Order of two Bloch levels at M in a tetragonal lattice with space group P4₁22

A particle in the infinite continuum has H = −∇² + V, with

V = −0.2 C₁ + 0.3 C₂
C₁ = cos x + cos y
C₂ = cos x sin y cos z − sin x cos y sin z

The coordinates are the phases bᵢ·r of the cell's reciprocal basis, so ∇² = ∂x² + ∂y² + 1.5∂z², with energies in units of ħ²b₁²/2m. Reciprocal vectors G = (h, j, l) have integer entries, and |G|² = h² + j² + 1.5l².

At Bloch vector k = (1/2, 1/2, 0), sector A is even under (x, y, z) → (−x, y, −z) and (−y, −x, −z + π/2). Sector B is even under (−y, −x, −z + π/2), and odd under (−x, y, −z). Bound their lowest levels, E_A and E_B, and Δ = E_B − E_A.

Bounds are rounded outwards (lower ones down, upper ones up), and each term in a sum's upper bound is rounded up. Percentages, and bounds on Δ for this V, come from the printed numbers.

Term by term V ≥ −(0.2×2 + 0.3×2) = −1, and subdividing the cell proves V ≥ v = −0.561.

Sector A has symmetrized waves of kinetic energy 0.5, 2, 2.5, …, of which six are needed.

function | kinetic energy t | mean square
f₁ = cos(x/2) cos(y/2) | 0.5 | 1/4
f₂ = cos(x/2) sin(y/2) cos z − sin(x/2) cos(y/2) sin z | 2 | 1/4
f₃ = cos(3x/2) cos(y/2) + cos(x/2) cos(3y/2) | 2.5 | 1/2
f₄ = sin(3x/2) cos(y/2) sin z − cos(x/2) sin(3y/2) cos z | 4 | 1/4
f₅ = cos(3x/2) sin(y/2) cos z − sin(x/2) cos(3y/2) sin z | 4 | 1/4
f₆ = cos(3x/2) sin(3y/2) cos z − sin(3x/2) cos(3y/2) sin z | 6 | 1/4

C₁f₁ = f₁ + (1/2) f₃
C₂f₁ = (1/4) f₂ − (1/4) f₄ + (1/4) f₅ + (1/4) f₆
Vf₁ = −0.2 f₁ + 0.075 f₂ − 0.1 f₃ − 0.075 f₄ + 0.075 f₅ + 0.075 f₆

So f₁ has energy θ = 0.5 − 0.2 = 0.3, and squared couplings (after normalization) w₂ = 0.075² = 0.005625, w₃ = 0.1²×2 = 0.02, w₄ = 0.075² = 0.005625, w₅ = 0.075² = 0.005625 and w₆ = 0.075² = 0.005625. Orthogonal to f₁, H ≥ t + v ≥ 2 − 0.561 = 1.439. By the Schur complement, any E below 1.439 with Σ w/(t + v − E) ≤ θ − E is a lower bound. At E = 0.278 the sum is 0.005625/1.161 + 0.02/1.661 + 0.01125/3.161 + 0.005625/5.161 ≤ 0.0049 + 0.0121 + 0.0036 + 0.0011 = 0.0217, and θ − E = 0.022, so E_A ≥ 0.278. Temple's inequality, with variance Σw = 0.0425 and the second level at least 1.439, gives 0.3 − 0.0425/1.139 ≥ 0.262. V averages −0.1 in f₃, so f₁ + u f₃ has energy (0.3 − 0.4 u + 4.8 u²)/(1 + 2 u²), and u = 0.047 gives E_A ≤ 0.291.

Sector B starts at t = 0.5, 2, 2.5, …, of which six are needed.

function | t | mean square
g₁ = sin(x/2) sin(y/2) | 0.5 | 1/4
g₂ = cos(x/2) sin(y/2) sin z − sin(x/2) cos(y/2) cos z | 2 | 1/4
g₃ = sin(3x/2) sin(y/2) + sin(x/2) sin(3y/2) | 2.5 | 1/2
g₄ = cos(3x/2) sin(y/2) sin z − sin(x/2) cos(3y/2) cos z | 4 | 1/4
g₅ = sin(3x/2) cos(y/2) cos z − cos(x/2) sin(3y/2) sin z | 4 | 1/4
g₆ = cos(3x/2) sin(3y/2) sin z − sin(3x/2) cos(3y/2) cos z | 6 | 1/4

C₁g₁ = −g₁ + (1/2) g₃
C₂g₁ = (1/4) g₂ − (1/4) g₄ + (1/4) g₅ + (1/4) g₆
Vg₁ = 0.2 g₁ + 0.075 g₂ − 0.1 g₃ − 0.075 g₄ + 0.075 g₅ + 0.075 g₆

Here θ = 0.5 + 0.2 = 0.7, and w₂ = 0.075² = 0.005625, w₃ = 0.1²×2 = 0.02, w₄ = 0.075² = 0.005625, w₅ = 0.075² = 0.005625 and w₆ = 0.075² = 0.005625. E must stay below 2 − 0.561 = 1.439. At E = 0.671 the sum is 0.005625/0.768 + 0.02/1.268 + 0.01125/2.768 + 0.005625/4.768 ≤ 0.0074 + 0.0158 + 0.0041 + 0.0012 = 0.0285, and θ − E = 0.029, so E_B ≥ 0.671. Temple's inequality, with variance Σw = 0.0425, gives 0.7 − 0.0425/0.739 ≥ 0.642. V averages 0.1 in g₃, so g₁ + u g₃ has energy (0.7 − 0.4 u + 5.2 u²)/(1 + 2 u²), and u = 0.052 gives E_B ≤ 0.690.

So far 0.38 ≤ Δ ≤ 0.412, which already puts A lower. Now let P project on a sector's n functions of least kinetic energy, listed above or not. Ritz's upper bound ignores the rest. Schur's lower bound keeps the couplings to them, but lowers V to −0.561 among them. Aronszajn's lowers W = V + 0.561 ≥ 0 to WP(PWP)⁻¹PW, and also bounds the second level, which Temple's inequality needs.

sector | n | Ritz (upper) | Schur | Aronszajn | Temple | (upper − best lower)/splitting | time
A | 1 | 0.300 | 0.278 | 0.279 | 0.263 | 5.3% | 5 ms
A | 3 | 0.2873 | 0.2821 | 0.2822 | 0.2764 | 1.3% | 5 ms
A | 7 | 0.282752 | 0.282724 | 0.282724 | 0.282631 | 0.0070% | 5 ms
A | 16 | 0.2827274 | 0.2827257 | 0.2827257 | 0.2827167 | 0.00043% | 5 ms
B | 1 | 0.700 | 0.671 | 0.672 | 0.643 | 7.0% | 4 ms
B | 3 | 0.6853 | 0.6805 | 0.6806 | 0.6734 | 1.2% | 5 ms
B | 7 | 0.681426 | 0.681390 | 0.681390 | 0.681241 | 0.0090% | 5 ms
B | 16 | 0.6813950 | 0.6813932 | 0.6813932 | 0.6813810 | 0.00045% | 5 ms

Hence 0.3986658 ≤ Δ ≤ 0.3986693, and A is lower. Among all the levels at this k (uncertified), E_A is band 1 and E_B is band 4.

First-order perturbation theory gives Δ = 0.4. Second order gives 0.3 − 0.005625/1.5 − 0.02/2 − 0.01125/3.5 − 0.005625/5.5 ≈ 0.282013 for A, which is provably too low, by about 0.18% of |Δ|. For B it gives 0.7 − 0.005625/1.5 − 0.02/2 − 0.01125/3.5 − 0.005625/5.5 ≈ 0.682013, which is provably too high, by about 0.16% of |Δ|.

With λV in place of V, second order predicts Δ ≈ 0.4 λ.

λ | predicted | certified Δ
−1 | −0.400 | [−0.399, −0.398]
0.25 | 0.100 | [0.0999, 0.1000]
0.5 | 0.200 | [0.199, 0.200]
1 | 0.400 | [0.398, 0.399]
2 | 0.800 | [0.789, 0.790]
4 | 1.60 | [1.52, 1.53]